Ground state of 8 logarithmic charges on the interval (0, 1) beside 2 fixed charges

8 classical unit charges move on the interval (0, 1), with the pair energy −ln|x − x′|. Each also has the energy U(x) = −(1/2) ln|x| − (1/2) ln|x − 1|, from a charge 1/2 fixed at 0 and a charge 1/2 fixed at 1. Find the lowest energy E₀, and how close small clusters come to it from below.

Bounds are rounded outwards (lower ones down, upper ones up). Gaps come from the printed bounds.

With the order fixed, every term is convex, so the energy lies above its tangent plane and a stationary point is that sector's minimum. Following Stieltjes, let y = Π(x − x_i). The force on x_i from the other mobile charges is y″/(2y′), and must equal U′ = −(1/2)/x − (1/2)/(x − 1). So (x² − x)y″ + (2x − 1)y′ vanishes at all 8 zeros of y, and is a multiple of y. The leading power fixes the factor as 72.

The operator acts as x ↦ 2x − 1, x² ↦ 6x² − 4x, x³ ↦ 12x³ − 9x², x⁴ ↦ 20x⁴ − 16x³, x⁵ ↦ 30x⁵ − 25x⁴, x⁶ ↦ 42x⁶ − 36x⁵, x⁷ ↦ 56x⁷ − 49x⁶, x⁸ ↦ 72x⁸ − 64x⁷. Matching powers from the top, each coefficient is the one before times −4, −49/30, −6/7, −25/52, −4/15, −3/22, −2/35, −1/72, so y is proportional to the shifted Jacobi polynomial 12870x⁸ − 51480x⁷ + 84084x⁶ − 72072x⁵ + 34650x⁴ − 9240x³ + 1260x² − 72x + 1, with zeros at 0.02, 0.102, 0.237, 0.408, 0.592, 0.763, 0.898, 0.98.

The energy needs only symmetric functions. The discriminant Π(x_i − x_j)² is 2¹⁰·3⁻¹⁴·5⁻⁸·7⁷·11⁻⁹·13⁻¹¹, while |y(0)| = 2⁻¹·3⁻²·5⁻¹·11⁻¹·13⁻¹ and |y(1)| = 2⁻¹·3⁻²·5⁻¹·11⁻¹·13⁻¹. So
E₀ = −4 ln 2 + 9 ln 3 + 5 ln 5 − 3.5 ln 7 + 5.5 ln 11 + 6.5 ln 13,
which lies between 38.212020 and 38.212021.

Cluster bounds, for comparison. Averaging over all subsets of m charges, E is 56/(m(m − 1)) times the mean energy of a subset in the weaker field tU, with t = (m − 1)/7. The same equation gives a subset's minimum. The last column is the gap per pair, relative to the unit coupling.
m | t | polynomial | best positions | minimum | factor | lower bound | gap
2 | 1/7 | 18x² − 18x + 1 | 0.059, 0.941 | 0.53857 | 28 | 15.079 | 83%
3 | 2/7 | 50x³ − 75x² + 27x − 1 | 0.042, 0.5, 0.958 | 2.76555 | 28/3 | 25.811 | 44%
4 | 3/7 | 738x⁴ − 1476x³ + 918x² − 180x + 5 | 0.033, 0.305, 0.695, 0.967 | 6.57995 | 14/3 | 30.706 | 27%
5 | 4/7 | 4902x⁵ − 12255x⁴ + 10750x³ − 3870x² + 495x − 11 | 0.028, 0.21, 0.5, 0.79, 0.972 | 12.01274 | 14/5 | 33.635 | 16%
6 | 5/7 | 25842x⁶ − 77526x⁵ + 87615x⁴ − 46020x³ + 11115x² − 1026x + 19 | 0.024, 0.157, 0.375, 0.625, 0.843, 0.976 | 19.08603 | 28/15 | 35.627 | 9.2%
7 | 6/7 | … | 0.022, 0.124, 0.293, 0.5, 0.707, 0.876, 0.978 | 27.81535 | 4/3 | 37.087 | 4.0%